The one-dimensional soft-Coulomb model of Li–H

Four electrons on a continuous line repel by w(r) = 1/√(r² + 1), in atomic units. Fixed nuclei of charges 3 and 1 at x = −0.5 and 0.5 attract each with v(x) = −3/√((x + 0.5)² + 1) − 1/√((x − 0.5)² + 1). E is the lowest singlet. Nuclear repulsion is not included.

Bounds, including those on v, orbital energies and Onsager's cost, are rounded outwards (lower ones down, upper ones up). Gaps and the percentage recovered come from the printed numbers.

Cutting the line at ±14 with Neumann conditions can only lower E, and v ≥ −0.291 outside. With one, two, three or four electrons out there, their repulsion dropped and the rest bounded as below, the energy is at least −6.238 − 0.291 = −6.529, −5.361 − 2 × 0.291 = −5.943, −3.073 − 3 × 0.291 = −3.946 or −4 × 0.291 = −1.164. So a lower bound for |x| < 14 holds on the whole line, up to −6.529.

At the nuclei, v(−0.5) = −3 − 1/√2 = −3.707 and v(0.5) = −3/√2 − 1 = −3.121. Inside the cuts, orbitals 1 to 5 have energies of at least −3.073, −2.013, −1.349, −0.951, −0.700. Dropping w gives E ≥ −2 × 3.073 − 2 × 2.013 = −10.172.

Onsager: w is positive definite, so the four electrons with countercharges 1.7 and 1.1 at −0.5 and 0.5 have energy ≥ 0, self-terms included. In place of their repulsion, v becomes −1.3/√((x + 0.5)² + 1) + 0.1/√((x − 0.5)² + 1), at a cost of ½(4 + 1.7² + 1.1²)w(0) + 1.87w(1) ≤ 5.373. The new levels inside the cuts give E ≥ −2 × 0.840 − 2 × 0.361 − 5.373 = −7.775, recovering 67% of w's effect (about 3.58).

A preliminary trial state gives E ≤ −6.59. Bazley's inequality w ≥ P[P(w + c)⁻¹P]⁻¹P − c holds for any projection P and shift c > 0. If P keeps the orbital products with energy under the cutoff −6.59 + 6c, all others stay at or above −6.59, and a finite matrix gives the bound. Projected singly, the pairs in the orbitals (1,1,2,2), even or odd under exchange, would trade means for harmonic means:
pair | number | ⟨w⟩ | 1/⟨1/(w + 0.1)⟩ − 0.1
(1,1) even | 1 | 0.800 | 0.758
(1,2) odd | 3 | 0.651 − 0.097 ≈ 0.554 | 0.514
(1,2) even | 1 | 0.651 + 0.097 ≈ 0.748 | 0.689
(2,2) even | 1 | 0.617 | 0.522
First order is about −10.172 + 0.800 + 3 × 0.554 + 0.748 + 0.617 ≈ −6.345. The cutoff −5.99 keeps 201 singlets and gives −6.610. The best trial state's main configurations in the first eight orbitals have these uncertified weights.
orbitals | energy | in that matrix's lowest state | in the best trial state
(1,1,2,2) | −2 × 3.073 − 2 × 2.013 = −10.172 | 0.6954 | 0.6902
(1,1,2,4) | −2 × 3.073 − 2.013 − 0.951 = −9.110 | 0.2412 | 0.2434
(1,1,3,3) | −2 × 3.073 − 2 × 1.349 = −8.844 | 0.0285 | 0.0288
(1,2,2,3) | −3.073 − 2 × 2.013 − 1.349 = −8.448 | 0.0213 | 0.0225
(1,1,4,4) | −2 × 3.073 − 2 × 0.951 = −8.048 | 0.0071 | 0.0076
(1,1,3,5) | −2 × 3.073 − 1.349 − 0.700 = −8.195 | 0.0018 | 0.0018
(1,2,3,4) | −3.073 − 2.013 − 1.349 − 0.951 = −7.386 | 0.0015 | 0.0017
all others | – | 0.0032 | 0.0040

Rayleigh–Ritz with walls at ±14 gives upper bounds, and gaps are relative to w's effect, 3.58.
c | cutoff | Neumann states | lower | upper | gap | time
0.1 | −5.99 | 201 | −6.610 | −6.592 | 0.50% | 0.32 s
0.3 | −4.79 | 600 | −6.6003 | −6.5944 | 0.16% | 0.83 s
0.5 | −3.59 | 1563 | −6.5975 | −6.5948 | 0.075% | 3.3 s
So −6.5975 ≤ E ≤ −6.5948. The trial state has ⟨Σw⟩ ≈ 3.21 and largest natural occupations 1.996, 1.928, 0.065, 0.009, with 2.27 and 1.73 electrons nearest to x = −0.5 and 0.5.

Moving the two nuclei gives:
distance | nuclear repulsion | that plus E
0.5 | 3w(0.5) = 2.6833 | [−4.0547, −4.0485]
1 | 3w(1) = 2.12132 | [−4.4762, −4.4734]
1.5 | 3w(1.5) = 1.6641 | [−4.7578, −4.7491]
2.5 | 3w(2.5) = 1.1142 | [−4.9414, −4.9339]
The total falls at each step outwards.